A lower bound on the ²D energy of Sr³¹⁺ from three moments of the distance between electrons

In Sr³¹⁺, N = 7 electrons move around a fixed nucleus of charge Z = 38. In atomic units their nonrelativistic Hamiltonian is H = Σ h_i + Σ 1/r_ij, with h = −½∇² − Z/r and the second sum over the 21 pairs. We bound E, the lowest energy with total spin S = 1/2, orbital angular momentum L = 2 and even parity, in the continuum and not just in a basis set. H conserves those and the z components of S and L, so we fix them all. States and levels of H always mean those of this sector. Working is shown rounded, but the final bounds have been verified in interval arithmetic from the exact integrals. Bounds on E are rounded outwards, and the windows between them come from the printed numbers. Some other working uses unrounded values, so its last digits may not match, and a number printed as zero may only be small.

Shells and pairs
The levels of h are −Z²/2n², which is −722 for the K shell (1s) and −180.5 for the L shell (2s and 2p). Call everything orthogonal to them external, or X. There h ≥ −Z²/18 = −80.2. The lowest occupation of the shells is K²L⁵, with a one-electron energy of −(13/8)Z² = −2346.5. Its only ²D term comes from the configuration 1s² 2s 2p⁴.

The mean of any function of r₁₂ in a pair state is a combination of the direct and exchange radial integrals F^k and G^k of its k-th Legendre component. For Z = 1 these are:
integral | r₁₂ | 1/r₁₂ | 1/r₁₂²
F⁰(1s,1s) | 35/16 | 5/8 | 2/3
F⁰(1s,2s) | 1007/162 | 17/81 | 0.09007
G⁰(1s,2s) | −896/19683 | 16/729 | 512/10935
F⁰(1s,2p) | 2549/486 | 59/243 | 0.08833
G¹(1s,2p) | −896/2187 | 112/2187 | 256/3645
F⁰(2s,2s) | 2167/256 | 77/512 | 4/105
F⁰(2s,2p) | 2001/256 | 83/512 | 17/420
G¹(2s,2p) | −837/256 | 45/512 | 3/56
F⁰(2p,2p) | 1815/256 | 93/512 | 11/210
F²(2p,2p) | −165/256 | 45/512 | 2/21

They scale as 1/Z, Z and Z². Here are the pair states at Z = 38, with the mean number of pairs that the ²D term has in each.
pair | number | integrals | ⟨r₁₂⟩ | ⟨1/r₁₂⟩ | ⟨1/r₁₂²⟩
1s² ¹S | 1 | F⁰ | 0.05757 | 23.75 | 962.7
1s2s ¹S | 1/2 | F⁰ + G⁰ | 0.1624 | 8.809 | 197.7
1s2s ³S | 3/2 | F⁰ − G⁰ | 0.1648 | 7.141 | 62.45
1s2p ¹P° | 2 | F⁰ + (1/3)G¹ | 0.1344 | 9.875 | 161.4
1s2p ³P° | 6 | F⁰ − (1/3)G¹ | 0.1416 | 8.578 | 93.74
2s² ¹S | 0 | F⁰ | 0.2228 | 5.715 | 55.01
2s2p ¹P° | 1 | F⁰ + (1/3)G¹ | 0.1770 | 7.273 | 84.23
2s2p ³P° | 3 | F⁰ − (1/3)G¹ | 0.2344 | 5.047 | 32.66
2p² ¹S | 1/3 | F⁰ + (2/5)F² | 0.1798 | 8.238 | 130.6
2p² ³P | 3 | F⁰ − (1/5)F² | 0.1900 | 6.234 | 48.13
2p² ¹D | 8/3 | F⁰ + (1/25)F² | 0.1859 | 7.036 | 81.14
The pairs 2s² ¹S and 2p² ¹S have the same symmetry. The element between them, −G¹(2s,2p)/√3, is 0.04968 for r₁₂ and −1.928 for 1/r₁₂.

The upper bound
Summed over the pairs, the repulsion is 23.75 + (1/2)·8.809 + (3/2)·7.141 + 2·9.875 + 6·8.578 + 7.273 + 3·5.047 + (1/3)·8.238 + 3·6.234 + (8/3)·7.036 = 172.7, so the hydrogenic state has the energy −2173.8. With Z − q in place of Z in its orbitals, it has −(13/8)(Z² − q²) + 4.545(Z − q). That is least at q = 1.40, and gives E ≤ −2176.9. Hydrogenic orbitals with the separate charges 37.6 for 1s, 36.2 for 2s and 35 for 2p, made orthogonal in order of n, give E ≤ −2179.1.

A first lower bound
Bazley's inequality says that 1/r₁₂ ≥ Π(Π r₁₂ Π)⁻¹Π for any projector Π on pair states. For each pair we may choose Π according to where the other electrons are, since that commutes with everything that acts on the pair. Take Π to project on the KK, KL or LL pair states, whichever makes the number of K electrons 2. The resulting Hamiltonian conserves the occupation of the shells. With two K electrons, each pair within the K and L shells keeps a repulsion of 1/⟨r₁₂⟩. The exception is 2s² ¹S with 2p² ¹S, whose 2 × 2 matrix has to be inverted. That gives them 4.784 and 5.927, with −1.322 between them. All other pairs keep nothing.

In K²L⁵ the repulsion kept is 17.37 + (1/2)·6.158 + (3/2)·6.069 + 2·7.439 + 6·7.061 + 5.649 + 3·4.267 + (1/3)·5.927 + 3·5.264 + (8/3)·5.379 = 137.4, which gives an energy of −2209.1. In K²L⁴X, the K and L electrons must have spin 0 or 1. Of such terms, 1s² 2s² 2p² with 1s² 2p⁴ ³P keeps the least repulsion, 17.37 + 6.158 + 3·6.069 + 7.439 + 3·7.061 + 4.784 + 5.649 + 3·4.267 + 5.264 = 98.9 in 1s² 2s² 2p², likewise 106.6 in 1s² 2p⁴, and −0.8 between them. The lower eigenvalue of that matrix is 98.8. In the same way, each other occupation that occurs in the sector has a floor under its energy.
occupation | one-electron energy ≥ | lowest term | repulsion kept | floor
K²L⁴X | −2246.2 | 1s² 2s² 2p² with 1s² 2p⁴ ³P | 98.8 | −2147.4
K²L³X² | −2145.9 | 1s² 2s² 2p with 1s² 2p³ ²P° | 69.9 | −2076.1
KL⁶ | −1805.0 | – | 0 | −1805.0
KL⁵X | −1704.7 | – | 0 | −1704.7
KL⁴X² | −1604.4 | – | 0 | −1604.4
L⁶X | −1163.2 | – | 0 | −1163.2
L⁵X² | −1062.9 | – | 0 | −1062.9
Of the remaining occupations that symmetry doesn't rule out, K²L²X³ has the lowest floor, −1999.5.
Every floor is higher, so E ≥ −2209.2.

Spending the spare energy
The other occupations have energy to spare, and we can trade it for more repulsion in the lowest one. Write V = 1/r₁₂, W = Π(Π r₁₂ Π)⁻¹Π and Q = 1 − Π. Bazley's inequality loses Δ = ΠVΠ − W. For any operator Y, expanding (1 − r₁₂Y)†V(1 − r₁₂Y) ≥ 0 gives V ≥ Y + Y† − Y†r₁₂Y. With Y = (1 − τ)W + τVΠ, that is V ≥ ΠVΠ − (1 − τ)²Δ + τ(QVΠ + ΠVQ). The last term takes the pair out of Π, and we remove it by completing a square with any κ > 0:
V ≥ ΠVΠ − (1 − τ)²Δ − τ²σ²/κ − κQ, where σ² = ΠV²Π − (ΠVΠ)².
The best τ is Δκ/(Δκ + σ²), which recovers τΔ. In return, a pair that is outside Π now attracts with strength κ. We use this only where the other electrons' shells are those of K²L⁵ less a pair in Π, with its own κ and τ for KK, KL and LL pairs, and keep Bazley's inequality elsewhere.

For example, 1s2p ³P° has Δ = 8.578 − 1/0.1416 = 1.52 and σ² = 93.74 − 8.578² = 20.2. For small κ a class of pairs recovers about κΔ²/σ². Summed over the pairs:
pairs | Δ | σ² | Δ²/σ²
KK | 6.38 | 399 | 0.10
KL | 16.9 | 326 | 0.88
LL | 12.1 | 185 | 0.79

Each other occupation pays for every pair whose removal leaves the same shells as removing a pair from K²L⁵. Its spare energy, the height of its floor above −2209.1, has to cover both that payment and the gain in the bound.
occupation | spare energy | payment
K²L⁴X | 61.7 | 2κ_KL + 4κ_LL
K²L³X² | 133.1 | κ_LL
KL⁶ | 404.1 | 6κ_KK + 15κ_KL
KL⁵X | 504.4 | κ_KK + 5κ_KL
KL⁴X² | 604.7 | κ_KL
L⁶X | 1046 | 6κ_KK
L⁵X² | 1146 | κ_KK

The occupation with the least to spare for each payment is K²L⁴X. A unit of its spare energy buys at first 0.88/2 = 0.44 from KL pairs or 0.79/4 = 0.20 from LL pairs. It pays nothing for KK pairs, so only the other occupations limit κ_KK. We optimize the prices in several forms, to two digits, and note which occupation has the least left over.
form | κ_KK | κ_KL | κ_LL | least left over | gain
all equal | 8.5 | 8.5 | 8.5 | K²L⁴X | 10.2
only KK pairs | 66 | 0 | 0 | KL⁶ | 3.3
only KK and KL pairs | 10 | 22 | 0 | KL⁶ | 9.9
only KK and LL pairs | 65 | 0 | 13 | K²L⁴X | 8.8
all free | 34 | 12 | 5.9 | K²L⁴X | 12.1

The proof
KK pairs: σ²/κ is 399/34 = 11.7, so take τ = 0.35 ≈ 6.38/(6.38 + 11.7). The loss is 0.65²·6.38 + 0.35²·11.7 = 4.13.
KL pairs: σ²/κ is 326/12 = 27.2, so take τ = 0.38 ≈ 16.9/(16.9 + 27.2). The loss is 0.62²·16.9 + 0.38²·27.2 = 10.4.
LL pairs: σ²/κ is 185/5.9 = 31.3, so take τ = 0.28 ≈ 12.1/(12.1 + 31.3). The loss is 0.72²·12.1 + 0.28²·31.3 = 8.71.
So K²L⁵ keeps a repulsion of 172.7 − 23.3 = 149.4, for an energy of −2197.1. After paying, the lowest other floors are −2147.4 − 2·12 − 4·5.9 = −2195.0 for K²L⁴X, −1805.0 − 6·34 − 15·12 = −2189.0 for KL⁶ and −2076.1 − 5.9 = −2082.0 for K²L³X².

Result
−2197.1 ≤ E ≤ −2179.1. The window of 18.0 is 10% of the hydrogenic state's repulsion, where Bazley's inequality alone left 30.1.